Building the Kantorovich potential of three electrons on 9 sites of a simple cubic lattice

A finite lattice model has three electrons, at most one per site. The sites are A (0,0,0), B (1,0,0), C (0,1,0), D (1,1,0), E (2,1,0), F (1,0,1), G (0,1,1), H (1,1,1), J (0,1,2). The Coulomb pair energy 36/r is rounded to w = 36, 25, 21, 18, 16, 15, 13 at squared distances r² = 1, 2, 3, 4, 5, 6, 8. The mean occupations are ρ = A 0.2, B 0.4, C 0.4, D 0.4, E 0.2, F 0.4, G 0.4, H 0.4, J 0.2. A plan is a mixture of configurations (lists of occupied sites) with these means, and V is the least mean repulsion of any plan. No quantum state with these occupations has less.

The pair energies are
   B  C  D  E  F  G  H  J
A 36 36 25 16 25 25 21 16
B    25 36 25 36 21 25 15
C       36 18 21 36 25 18
D          36 25 25 36 16
E             21 16 25 13
F                25 36 21
G                   36 36
H                      25

Given any potential u on the sites, call a configuration's repulsion minus its sum of u its net energy. If c is the lowest of the 84 net energies, averaging gives V ≥ c + Σ u_i ρ_i. Start from the Fermi–Amaldi potential, 2/3 of Σ_{j≠i} w_ij ρ_j, rounded: u = A 49, B 48, C 48, D 52, E 41, F 47, G 48, H 52, J 39. The lowest is AEJ, with c = 45 − 49 − 41 − 39 = −84, so V ≥ −84 + 143.8 = 59.8.

If every lowest configuration has at most k electrons in a set S, but ρ(S) > k, raising u on S by δ gains δ(ρ(S) − k), until a fuller configuration ties. Each step scans many sets for an S with a large gain. It lists the configurations that are lowest, then one that ties with them soonest and its present net energy.
1. S = BCFGH has ρ = 2 but gets none from AEJ. AEG has 1 there, at 57 − 49 − 41 − 48 = −81, so δ = 3. Now u = (49, 51, 51, 52, 41, 50, 51, 55, 39), c = −84, V ≥ 65.8.
2. S = BDFGH has ρ = 2 but gets at most 1 from AEG, AEJ. BCH has 2 there, at 75 − 51 − 51 − 55 = −82, so δ = 2. Now u = (49, 53, 51, 54, 41, 52, 53, 57, 39), c = −86, V ≥ 67.8.
3. S = F has ρ = 0.4 but gets none from AEG, BCH. CEF has 1 there, at 60 − 51 − 41 − 52 = −84, so δ = 2. Now u = (49, 53, 51, 54, 41, 54, 53, 57, 39), c = −86, V ≥ 68.6.
4. S = J has ρ = 0.2 but gets none from AEG, BCH, CEF, DFG, EFG. ADJ has 1 there, at 57 − 49 − 54 − 39 = −85, so δ = 1. Now u = (49, 53, 51, 54, 41, 54, 53, 57, 40), c = −86, V ≥ 68.8.

The lowest configurations can now be mixed into ρ, and such a plan attains the bound:
probability | configuration | repulsion | sum of u
0.4 | BCH | 25 + 25 + 25 = 75 | 161
0.2 | AEG | 16 + 25 + 16 = 57 | 143
0.2 | DFG | 25 + 25 + 25 = 75 | 161
0.2 | DFJ | 25 + 16 + 21 = 62 | 148
Hence V = 0.4·75 + 0.2·57 + 0.2·75 + 0.2·62 = 68.8, which is 39.24 below the mean field, Σ_{i<j} w_ij ρ_i ρ_j = 108.04. Relative to that 39.24, the gap was 23% initially, 7.6% after step 1, 2.5% after step 2 and 0.51% after step 3.